Ground state of 8 particles with the logarithmic repulsion −ln r on a prolate spheroid

8 identical classical particles lie on the spheroid ρ² + (z/2)² = 1 (ρ is the distance from the z axis). Each of the 28 pairs adds v = −ln r, with r the straight-line distance. Enclose the lowest energy E₀ over all configurations.

Bounds are rounded outwards (lower ones down, upper ones up). Gaps come from the printed bounds.

The tangent in r² at r = 3.02 gives v ≥ −0.60526 − 0.054823r² (rounded outwards). All points lie in a ball of squared radius 4, so Σ_pairs r² ≤ 256, and E₀ ≥ −31.0. A regular 8-gon at ρ = 1 has the distances 0.765, 1.414, 1.848, 2. Unrounded, they give v = 0.267, −0.347, −0.614, −0.693, so E₀ ≤ −8.3.

The best of 600 numerical descents (point group C2), with its particles grouped by place on the meridian, and with distances and energies from the unrounded positions:
particles | ρ | z | azimuths φ (°) | nearest r
1 | 0.216 | 1.953 | 0 | 0.809
1 | 0.55 | 1.67 | 161 | 0.809
1 | 0.855 | 1.039 | 281 | 1.242
1 | 0.96 | 0.558 | 60 | 1.636
1 | 0.96 | −0.558 | 181 | 1.636
1 | 0.855 | −1.039 | 320 | 1.242
1 | 0.55 | −1.67 | 80 | 0.809
1 | 0.216 | −1.953 | 241 | 0.809
Pairs between rows add −20.0822. The total, verified and rounded up, gives E₀ ≤ −20.0822.

Let K(x, x′) = Σ_m K_m(s, s′) cos m(φ − φ′), s being the place on the meridian. If each K_m is a positive semidefinite form in a few functions of s, then Σ_ij K, with i = j included, is a sum of squares. Subtracting it and sharing the one-body terms among the pairs gives E₀ ≥ 28 min [v − 2K(x, x′) + W(x) + W(x′)] with W = −K(x, x)/7. With functions adapted to the trial configuration above, a semidefinite program picks K at sampled positions, and the minimum is then bounded rigorously on small cells that cover all positions. Its dual, the relaxed optimum, is a pair distribution that no configuration need have. The table gives its (uncertified) particle count and mean z in zones cut midway between the rows above. Gaps are relative to 8a|v′(a)| = 8.00, with a = 1.03 the median nearest distance.
functions for m = 0, 1, … | relaxed optimum | lower bound | gap | seconds
4 1 | 2.46 at 1.98, 0.01 at 1.71, 0.77 at 0.88, 0.92 at 0.48, 1.11 at −0.77, 0.26 at −1.02, 0.01 at −1.7, 2.46 at −1.98 | −22.51 | 30% | 4.3
5 3 | 1.73 at 1.98, 0.45 at 1.47, 0.5 at 1.11, 1.32 at 0.46, 1.33 at −0.46, 0.5 at −1.1, 0.45 at −1.49, 1.72 at −1.98 | −20.707 | 7.8% | 5.2
7 4 3 1 | 1.44 at 1.98, 0.42 at 1.58, 1.3 at 1.1, 1.01 at 0.21, 0.76 at −0.37, 1.22 at −1.12, 0.41 at −1.59, 1.44 at −1.98 | −20.339 | 3.2% | 6.0
9 7 5 4 2 | 1.04 at 1.99, 1.18 at 1.56, 0.86 at 0.94, 0.91 at 0.47, 0.92 at −0.46, 0.86 at −0.94, 1.18 at −1.56, 1.05 at −1.99 | −20.1257 | 0.54% | 5.8
12 10 9 7 6 4 2 | 1.06 at 1.95, 0.98 at 1.62, 0.88 at 1.04, 1.08 at 0.59, 1.09 at −0.6, 0.87 at −1.05, 0.97 at −1.61, 1.07 at −1.95 | −20.0894 | 0.090% | 7.3

Of the best kernel's gap of 0.0072 (with shares from unrounded values), 21% is the trial's Σ_ij K, led by m = 1 (15%). Passing from sampled positions to whole cells loses 40%, and the rest is pairs above the minimum.

The number n of particles with |z| < 2 cos(π/4) ≈ 1.414 is 4 in the trial and 3.94 in the best kernel's relaxed optimum. Adding up the table's zones by their means would give 3.92, but the cut runs through a zone. Once n is fixed, pairs with two, one or no particles there can have separate minima. For n = 4 a new kernel gives 6 × (−0.7174032) + 16 × (−0.717442) + 6 × (−0.7175027) ≥ −20.0886. One more kernel is made for n = 0 to 3 together and one for n = 5 to 8 together (29 s in all), and each n takes the best bound from any kernel, the earlier ones included:
n | E, at least
0 to 1 | −20.0664
2 | −20.0747
3 | −20.0853
4 | −20.0886
5 | −20.0875
6 | −20.0833
7 to 8 | −20.0801
Bounds above −20.0822 rule out all but n = 3 to 6 for a ground state. In all, −20.0886 ≤ E₀ ≤ −20.0822, a gap of 0.080% against the tangent's 136%.